Closed walks for free fermions on an infinite decorated chain of five sites per cell

Each site has one fermion mode, and the number of particles is free. H is the sum of h over all shifts of the site numbers by multiples of 5. Enclose the ground-state energy per cell, e₀, for
  (a) h = (−c₁†c₄ − 3c₁†c₅ − 3c₂†c₃ − 3c₂†c₅ − c₂†c₆ − 2c₃†c₆ − 2c₄†c₅ − 3c₄†c₇ − c₄†c₈ + h.c.)
  (b) h = (−2c₁†c₄ − 2c₁†c₅ + c₂†c₃ − 2c₂†c₅ + c₂†c₆ + c₃†c₆ − c₄†c₅ − 2c₄†c₇ + c₄†c₈ + h.c.)
  (c) h = (−2c₁†c₄ − c₁†c₅ − 2c₂†c₃ − 2c₂†c₅ − 2c₂†c₆ − c₃†c₆ − 2c₄†c₅ − 2c₄†c₇ − c₄†c₈ + h.c.)

Bounds, including intermediate ones, are rounded outwards (lower ones down, upper ones up). Percentages come from the rounded numbers as printed.

(a) Let T be the one-particle matrix, with traces per cell. Filling its negative levels gives e₀ = (tr T − S)/2, with S = tr |T|. S is bounded through the traces of powers of T, which are sums over closed walks. Here tr T = 0. Applied to each site's unit vector, T, T² and T³ give the nonzero amplitudes (with × marking repeats)
  site 1: {−3, −2, −1 ×2}, {1, 2, 3 ×3, 5, 6 ×2, 9, 15}, {−84, −53, −48, −33, −29, −27, −24, −21 ×2, −18, −15, −10, −9 ×3, −6, −5 ×2}
  site 2: {−3 ×3, −1}, {1, 3 ×3, 5, 6 ×3, 9, 28}, {−123, −104, −99, −48, −30, −27 ×2, −21, −20, −18, −15, −12, −9, −6 ×3, −3 ×2, −1}
  site 3: {−3, −2, −1}, {1, 2 ×2, 3, 5, 6, 9 ×2, 14}, {−99, −53, −34, −30, −27, −21, −18 ×2, −15 ×3, −13, −6 ×2, −2 ×2, −1}
  site 4: {−3, −2, −1 ×2}, {1, 2, 3 ×2, 5, 6 ×2, 9 ×2, 15}, {−104, −66, −34, −33, −30, −29, −21, −18 ×3, −15 ×2, −12, −9 ×2, −5 ×2, −3}
  site 5: {−3 ×2, −2}, {2 ×2, 3 ×3, 6 ×2, 9 ×2, 22}, {−123, −84, −66, −27 ×2, −21, −20, −18, −15 ×3, −13, −12, −10, −9 ×2, −3}
Their squared norms add up to tr T² = 15 + 28 + 14 + 15 + 22 = 94, tr T⁴ = 435 + 1026 + 437 + 507 + 753 = 3158 and tr T⁶ = 17264 + 42150 + 17409 + 21386 + 30423 = 128632. By Hölder's inequality, √((tr T²)³/tr T⁴) ≤ S ≤ √(n tr T²) for n sites. That is √(94³/3158) ≤ S ≤ √(5·94), or 16.2175 ≤ S ≤ 21.6795.

By the rows' sums of absolute values, every level has a size x between 0 and 10. Sum over the levels a polynomial that is nonnegative there, and whose only odd power is x:
  (x − 4)²(10 − x)(x + 18) = −x⁴ + 228x² − 1568x + 2880, so S ≤ (−3158 + 228·94 + 2880·5)/1568 ≤ 20.8381
  (x² − 9x + 17)²(x² + 18x + 98) = x⁶ − 111x⁴ + 6051x² − 24786x + 28322, so S ≤ (128632 − 111·3158 + 6051·94 + 28322·5)/24786 ≤ 19.7087
Finally, e₀ = −S/2.

Hence −9.8544 ≤ e₀ ≤ −8.1087, a gap of 22% of the upper bound's depth below the spectrum's mean (at 0). A grid of wavevectors gives −9.464 (uncertified).

(b) Here tr T = 0. Applied to each site's unit vector, T, T² and T³ give the nonzero amplitudes
  site 1: {−2 ×2, 1 ×2}, {−2 ×2, −1, 1 ×2, 2 ×2, 4 ×2, 10}, {−32, −30, −8, −6 ×3, −4, −2, −1, 1, 2 ×2, 4 ×3, 6, 10, 17}
  site 2: {−2 ×2, 1 ×2}, {−2 ×2, −1, 1 ×2, 2 ×2, 4 ×2, 10}, {−31, −30, −9, −8, −6, −4, −2 ×2, 2, 4 ×4, 12, 17}
  site 3: {1 ×3}, {−2 ×5, −1 ×2, 1, 3}, {−2 ×4, 2 ×3, 4 ×3, 6 ×2, 10 ×2, 12}
  site 4: {−2 ×2, −1, 1}, {−2 ×3, −1, 1, 2 ×2, 4 ×2, 10}, {−32, −31, −18, −12, −8, −6, −4 ×2, −2, −1, 2 ×4, 4, 10}
  site 5: {−2 ×2, −1}, {−2 ×4, −1, 2 ×2, 4 ×2, 9}, {−30 ×2, −18, −9, −8 ×2, −2 ×2, 1, 2 ×2, 4, 6}
So tr T² = 10 + 10 + 3 + 10 + 9 = 42, tr T⁴ = 151 + 151 + 32 + 154 + 138 = 626 and tr T⁶ = 2599 + 2567 + 492 + 2722 + 2402 = 10782. By Hölder's inequality, √(42³/626) ≤ S ≤ √(5·42), or 10.8789 ≤ S ≤ 14.4914.

Now x ≤ 6:
  (2x − 5)²(6 − x)(x + 11) = −4x⁴ + 339x² − 1445x + 1650, so S ≤ (−4·626 + 339·42 + 1650·5)/1445 ≤ 13.8298
  (x² − 6x + 7)²(x² + 12x + 43) = x⁶ − 51x⁴ + 1191x² − 3024x + 2107, so S ≤ (10782 − 51·626 + 1191·42 + 2107·5)/3024 ≤ 13.0334
Finally, e₀ = −S/2.

Hence −6.5167 ≤ e₀ ≤ −5.4394, a gap of 20% of the upper bound's depth below the spectrum's mean (at 0). A grid of wavevectors gives −6.185.

(c) Here tr T = 0. Applied to each site's unit vector, T, T² and T³ give the nonzero amplitudes
  site 1: {−2 ×2, −1 ×2}, {2 ×4, 4 ×4, 5, 10}, {−46, −38, −19, −18, −16, −12, −10 ×4, −8 ×4, −4 ×4}
  site 2: {−2 ×4}, {2 ×4, 4 ×5, 16}, {−52, −46, −42, −36, −16, −12 ×2, −10, −8 ×6, −4 ×4, −2}
  site 3: {−2, −1 ×2}, {1, 2 ×3, 4 ×4, 6}, {−36, −22, −19, −16, −10 ×3, −8 ×3, −4 ×4, −2 ×3}
  site 4: {−2 ×3, −1}, {2 ×4, 4 ×4, 5, 13}, {−52, −38, −36, −22, −16, −12, −10 ×3, −8 ×6, −5, −4 ×2}
  site 5: {−2 ×2, −1}, {1, 2 ×3, 4 ×5, 9}, {−42, −36, −18, −12 ×2, −10 ×3, −8 ×6, −5, −4 ×2}
So tr T² = 10 + 16 + 6 + 13 + 9 = 54, tr T⁴ = 205 + 352 + 113 + 274 + 174 = 1118 and tr T⁶ = 5365 + 8976 + 2965 + 7069 + 4413 = 28788. By Hölder's inequality, √(54³/1118) ≤ S ≤ √(5·54), or 11.8677 ≤ S ≤ 16.4317.

Now x ≤ 8:
  (x − 3)²(8 − x)(x + 14) = −x⁴ + 139x² − 726x + 1008, so S ≤ (−1118 + 139·54 + 1008·5)/726 = 5714/363 ≤ 15.7411
  (x² − 7x + 10)²(x² + 14x + 59) = x⁶ − 68x⁴ + 2211x² − 6860x + 5900, so S ≤ (28788 − 68·1118 + 2211·54 + 5900·5)/6860 ≤ 14.8190
Finally, e₀ = −S/2.

Hence −7.4095 ≤ e₀ ≤ −5.9338, a gap of 25% of the upper bound's depth below the spectrum's mean (at 0). A grid of wavevectors gives −7.106.